Density-matrix conditions for a hexagonal antiprism in the Hubbard model

The 12 sites have one orbital each, and the 24 bonds are 1–2–…–12, 1–3, 1–11, 1–12, 2–4, 2–12, 3–5, 4–6, 5–7, 6–8, 7–9, 8–10, 9–11 and 10–12. The Hamiltonian is H = −t Σ hᵢⱼ + U Σ nᵢ↑nᵢ↓, where hᵢⱼ = Σσ (c†ᵢσ cⱼσ + h.c.) hops along a bond. Here t = −1 and U = 4, so energies are in units of |t|.

We bound E₀, the lowest energy of this finite lattice model with 10 electrons and any spin, by minimizing ⟨H⟩ under conditions that every two-electron density matrix obeys. The dual solutions are verified in interval arithmetic.

Bounds are rounded outwards (lower ones down, upper ones up). Gaps, gains and their percentages come from the printed numbers.

The one-electron levels are −2 (four times), −0.732 (twice), 0 (three times), 2.732 (twice) and 4, so 10 free electrons leave an open shell, with two in the two orbitals at −0.732. The best determinant found, with Sᶻ = 1, gives E₀ ≤ −10.090 and a Lanczos vector of spin 1 over 627,264 determinants gives E₀ ≤ −11.740, a correlation energy of 1.650.

Averaged over spin rotations and the 24 permutations of the sites that preserve H, the one- and two-electron density matrices have 287 distinct entries, which fix ⟨H⟩ and are tied by ⟨Σnᵢ⟩ = 10 and ⟨c†c(Σnᵢ − 10)⟩ = 0. Condition D asks for ⟨A†A⟩ ≥ 0 for every combination A of products cc, which gives blocks of 78 singlet and 66 triplet pairs. Alone, it lets all 45 electron pairs take the ground state of two electrons with the one-body terms divided by 9. That energy is at least −0.4445 for a singlet and −0.4445 for a triplet, so E₀ ≥ 45×(−0.4445) = −20.0025. This puts 3.42 electrons in one orbital.

Q does the same for c†c†, and G for c†c less a constant, with 144 charge and 144 spin operators. T1 and T2 ask for ⟨A†A + AA†⟩ ≥ 0 with A made of ccc or of c†cc, in which three-electron terms cancel. Here their terms lie on at most two sites or on one of the 48 connected triples. Symmetry splits the blocks further.

conditions | largest block | seconds | E₀ ≥ | gap/correlation energy
DQ | 24 | 0.4 | −15.076 | 202%
DG | 36 | 1.3 | −13.104 | 83%
DQG | 36 | 1.4 | −13.001 | 76%
DQG + T1 | 57 | 2.0 | −12.882 | 69%
DQG + T2 terms within a bond | 39 | 1.4 | −13.001 | 76%
DQG + T2 terms on any two sites | 102 | 2.4 | −12.913 | 71%
DQG + T1 + T2 | 174 | 10 | −12.640 | 55%

The optima found violate the missing conditions by these lowest eigenvalues, for A with a unit vector of coefficients over distinct products of spin orbitals.

optimum | Q (singlet, triplet) | G (charge, spin) | T1 (spin ½, 3/2) | T2 (spin ½, 3/2)
D | −2.4, −0.71 | −7.4, −5.4 | −1.5, −0.44 | −3.3, −1.4
DQ | imposed | −0.39, −0.46 | −0.092, −0.039 | −0.41, −0.41
DG | −0.083, −0.022 | imposed | −0.063, ≥ 0 | −0.078, −0.019
DQG | imposed | imposed | −0.034, ≥ 0 | −0.055, −0.018
DQG + T1 | imposed | imposed | imposed | −0.034, −0.017

A most violated T2 operator at the DQG optimum has 1%, 86% and 13% of its weight on one, two and three sites. Of the 0.361 that T1 and T2 gain together, T1 alone brings 33% and T2 within bonds 0%. Taking one block out of DQG lowers its unrounded bound by 0.443 for D's singlets, 0.409 for G's spin block, 0.101 for G's charge block, 0.092 for Q's singlets, 0.047 for D's triplets and 0.002 for Q's triplets. Some of the uncertified optimal moments compare with the symmetry-averaged trial state's as follows.

moment | DQ | DQG | all five | trial state
⟨n₁↑n₁↓⟩ | 0.017 | 0.044 | 0.055 | 0.074
⟨h₁₂⟩ | −0.560 | −0.523 | −0.522 | −0.552
⟨h₁₃⟩ | −0.763 | −0.737 | −0.753 | −0.724
⟨S₁·S₂⟩ | −0.093 | −0.023 | −0.025 | −0.015
⟨S₁·S₃⟩ | −0.254 | −0.128 | −0.151 | −0.113
natural occupation 4 | 1.888 | 1.790 | 1.782 | 1.769
natural occupation 5 | 0.955 | 0.891 | 0.917 | 0.981
natural occupation 6 | 0.955 | 0.891 | 0.917 | 0.981
natural occupation 7 | 0.112 | 0.263 | 0.280 | 0.220

As the electron number N varies, the first three rungs give these lower bounds.

N | best determinant | trial spin | E₀ ≤ | DQ | DG | DQG | last gap/correlation energy
6 | −9.851 | 0 | −10.615 | −11.458 | −10.978 | −10.881 | 35%
7 | −10.383 | 1/2 | −11.573 | −13.082 | −12.133 | −12.030 | 38%
8 | −11.011 | 0 | −12.522 | −14.525 | −13.010 | −12.953 | 29%
9 | −10.893 | 1/2 | −12.367 | −15.042 | −13.342 | −13.284 | 62%
10 | −10.090 | 1 | −11.740 | −15.076 | −13.104 | −13.001 | 76%
11 | −9.069 | 1/2 | −10.694 | −14.615 | −12.363 | −12.213 | 93%
12 | −7.976 | 0 | −9.433 | −13.514 | −11.046 | −10.867 | 98%